100 bosons in a tilted double well with repulsion: bounds from sums of squares

100 bosons share two modes, with hopping 1.5, energy offset 10 and on-site interaction U = 1. S_z is half the population difference, and a constant is dropped. On the 101 states of S = 50, with [S_x, S_y] = iS_z,
H = S_z² − 3 S_x + 10 S_z.
Bound the lowest eigenvalue E.

Bounds are rounded outwards (lower ones down, upper ones up). Gaps and percentages come from the printed numbers, unless stated otherwise.

A coherent state along the unit vector n has ⟨S_x²⟩ = 2475 n_x² + 25, so ⟨H⟩ = 2475 n_z² − 150 n_x + 500 n_z + 25. At n = (√0.99, 0, −0.1), E ≤ −149.4. At the unrounded minimum the curvatures of ⟨H⟩/S are 3.015 and 101.1, so harmonic fluctuations would lower its −149.51 by (√101.1 − √3.015)²/4, to −166.81 (uncertified). With m the projection on the unrounded best n, the states m = 49 and 48 lie 52.0 and 103 above m = 50, and |⟨50|H|48⟩| ≈ 34.8. Mixing m ≥ 48 gives E ≤ −160.17, m ≥ 46 gives E ≤ −163.77, m ≥ 42 gives E ≤ −166.17 and m ≥ 34 gives E ≤ −166.96.

Berezin–Lieb. H is an integral over coherent-state projectors, which resolve the identity, of a function found by S_x → 51 n_x and S_x² → 51·51.5 n_x² − 25.5. So E is at least that function's minimum on the sphere. The function is 2626.5 n_z² − 153 n_x + 510 n_z − 25.5. Adding 78.795 (n² − 1) and completing squares, E ≥ −25.5 − 78.795 − 76.5²/78.795 − 255²/2705.295 ≥ −202.7.

Real squares. Adding 0.03 times the Casimir S_x² + S_y² + S_z² = 2550 gives H + 76.5 = 0.03 S_x² + 0.03 S_y² + 1.03 S_z² − 3 S_x + 10 S_z. Completing each square, E ≥ −76.5 − 1.5²/0.03 − 5²/1.03 ≥ −175.8. Equality would need the sharp values S_x = 50, S_y = 0 and S_z ≈ −4.85, against ΔS_y ΔS_z ≥ |⟨S_x⟩|/2 = 25.

Complex squares are positive too, and bring in the commutators:
A = 0.0291 S_x − 1.4135, A†A = 0.00084681 S_x² − 0.0822657 S_x + 1.99798225,
B = 1.0291 S_z − 0.173 iS_y + 5, B†B = 0.029929 S_y² + 1.05904681 S_z² − 0.1780343 S_x + 10.291 S_z + 25.
With 0.0291 times the Casimir,
H + 74.205 = 0.0291 S_x² + 0.0291 S_y² + 1.0291 S_z² − 3 S_x + 10 S_z = A†A/0.0291 + B†B/1.0291 + r S_y² − 1.4135²/0.0291 − 5²/1.0291,
where r = 0.0291 − 0.173²/1.0291 ≈ 1.7×10⁻⁵ > 0. So E ≥ −74.205 − 1.4135²/0.0291 − 5²/1.0291 ≥ −167.16.

Diagonalization gives E ≤ −167.0325, which is about 17.5 below the best coherent state's −149.51. Gaps are shares of that 17.5. The ground state's unrounded moments give ⟨A†A/0.0291⟩ ≈ 0.12, ⟨B†B/1.0291⟩ ≈ 0.0046 and ⟨r S_y²⟩ ≈ 0.0024. The harmonic estimate is too high by 1.3%. The best sums of squares of polynomials of degree d in the spin give these bounds, beside the (uncertified) moments of their dual solutions. Each row has its own certificate, which isn't printed, so d = 1 can beat the rounded squares above.
d | operators | E ≥ | gap | ⟨S_x²⟩ | ⟨S_y²⟩ | ⟨S_z²⟩ | ⟨S_x⟩ | ⟨S_z⟩ | time
1 | 4 | −167.1526 | 0.69% | 2377.06 | 145.24 | 27.70 | 48.75 | −4.86 | 20 ms
2 | 9 | −167.0327 | 0.0011% | 2381.12 | 141.06 | 27.82 | 48.76 | −4.86 | 50 ms
exact | – | −167.0326 | – | 2381.12 | 141.06 | 27.82 | 48.76 | −4.86 | –

For other spins, with the linear terms multiplied by S/50, the energy, that scale and each method's gap are below. The row S = 50 uses the figures above, and the others unrounded ones.
S | E ≤ | scale | Berezin–Lieb | real squares | d = 1 | d = 2
25/2 | −9.1 | 4.40 | 210% | 49% | 2.6% | 0.031%
25 | −39.9 | 8.77 | 206% | 50% | 1.4% | ≤0.01%
50 | −167.0 | 17.5 | 204% | 50% | 0.69% | 0.0011%
100 | −682.5 | 35.0 | 202% | 50% | 0.34% | ≤0.01%